One qubit and two modes with transverse coupling

With Pauli matrices X, Y, Z and untruncated oscillators a and b, in units of a's quantum,
H = Z + a†a + 2b†b + 0.4X(a + a†) + 0.4X(b + b†).
Bound the ground energy E from below, by sums of squares and by constraints on the ground state's moments.

Bounds are rounded outwards (lower ones down, upper ones up). Gaps and percentages come from the printed numbers, unless stated otherwise.

H is real and commutes with Z(−1)^(a†a + b†b). A Ritz state with up to 6 quanta gives E ≤ −1.09753530, which is S ≈ 0.0975 below the uncoupled level at −1.000. Dropping the squares A†A with A = 0.4X + a and 2A†A with A = 0.2X + b leaves −0.24 + Z, so E ≥ −1.2400, a gap of 1.5 S.

Any other squares A†A may be dropped too, if what remains acts on the qubit alone. Letting A combine a, a†, b, b† and qubit operators of the same symmetry gives −1.1012, closing 97% of that gap. Further terms in A, the best pair first:
Za and Za†: −1.09838, 99% closed (in their place, the pair with Zb would reach about −1.09935).
Zb and Zb†: −1.09769, 99.9% closed.

Pruned and rounded, such a certificate is H = R + Σ Qᵢⱼvᵢ†vⱼ, with Q positive semidefinite and given by its lower triangle:
v = (X, iY, a, b, b†, Za, Za†),
Q = [0.514; −0.5, 0.533; 0, 0, 0.002; 0.307, −0.094, 0, 1.98; 0.093, −0.094, 0, 0, 0.02; −0.126, 0.273, 0, 0.026, −0.008, 0.961; −0.126, 0.127, 0, 0.008, −0.026, 0, 0.037].
Expanding reproduces H's terms with oscillators, here up to adjoints:
Xa: 0.273 + 0.127 = 0.4
Xb: 0.307 + 0.093 = 0.4
a†a: 0.002 + 0.961 + 0.037 = 1
b†b: 1.98 + 0.02 = 2
iYa: 0.126 − 0.126 = 0
iYb: 0.094 − 0.094 = 0
Zab: 0.008 − 0.008 = 0
Zb†a: 0.026 − 0.026 = 0
What remains is R = −1.104, so E ≥ −1.104. This short version closes 95% of the first gap.

Allowing every A that is linear in the oscillators is the same as minimizing ⟨H⟩ over moments of degree 2 with all ⟨A†A⟩ ≥ 0, and gives −1.09769. An eigenstate also has ⟨[H, O]⟩ = 0, which that optimum violates. Of the most violated cases, these four gain most, with shares from unrounded bounds:
[H, Xa] = −0.4 − Xa + 2iYa has the mean 0.0013. Imposed alone, it closes under 1% of what is left.
[H, iYa] = −0.4Z + 2Xa − iYa − 0.8(Za² + Za†a + Zab + Zb†a) has the mean 0.0013. Imposed alone, it closes under 1% of what is left.
[H, Xb] = −0.4 − 2Xb + 2iYb has the mean 8.0e-4. Imposed alone, it closes under 1% of what is left.
[H, iYb] = −0.4Z + 2Xb − 2iYb − 0.8(Zab + Za†b + Zb² + Zb†b) has the mean 7.8e-4. Imposed alone, it closes under 1% of what is left.
A ground state has ⟨O†[H, O]⟩ ≥ 0 as well, since O cannot lower its energy. The cases that limit the fourth moments are
O = a²: ⟨0.8Xa†²a + 2a†²a²⟩ ≤ 0.
O = ab: ⟨0.4(Xa†b†a + Xa†b†b) + 3a†b†ab⟩ ≤ 0.
O = b²: ⟨0.8Xb†²b + 4b†²b²⟩ ≤ 0.

In the table O runs over the products whose commutator fits the degree, and ⟨Oᵢ†[H, Oⱼ]⟩ is a positive matrix.
constraints | moments | lower bound | gap/S | time
degree 2: squares | 17 | −1.09769 | 0.0016 | 10 ms
and [H, O] | 17 | −1.097628 | 9.5e-4 | 10 ms
and O†[H, O] | 17 | −1.097628 | 9.5e-4 | 30 ms
degree 4: squares alone | 75 | −1.09769 | 0.0016 | 40 ms
and O†[H, O] for O = a², ab, b² | 75 | −1.09753547 | 1.7e-6 | 40 ms
and [H, O] | 75 | −1.09753540 | 1.0e-6 | 40 ms
and O†[H, O] | 75 | −1.09753531* | 1.0e-7 | 60 ms
*Proved, but the solver was too inaccurate to tell whether these constraints give more.
Squares of degree 4 alone gain nothing, as their quartic terms cannot cancel. The solver's residuals are bounded with the ground state's ‖aᵏψ‖ ≤ 0.4ᵏ and ‖bᵏψ‖ ≤ 0.2ᵏ, which follow from taking those powers for O. Maximizing ⟨H⟩ under the last row's constraints gives E ≤ −1.0975353 with no trial state.

With ⟨H⟩ held below the Ritz bound, the sixth row encloses these moments of the equal mixture of ground states:
moment | first row's optimum (uncertified) | proved
⟨Z⟩ | −0.941 | [−0.9410, −0.9409]
⟨Xa⟩ | −0.149 | [−0.1484, −0.1483]
⟨Xb⟩ | −0.107 | [−0.1067, −0.1066]
⟨a²⟩ | 0.060 | [0.0593, 0.0594]
⟨a†a⟩ | 0.024 | [0.0237, 0.0238]
⟨b†b⟩ | 0.012 | [0.0118, 0.0119]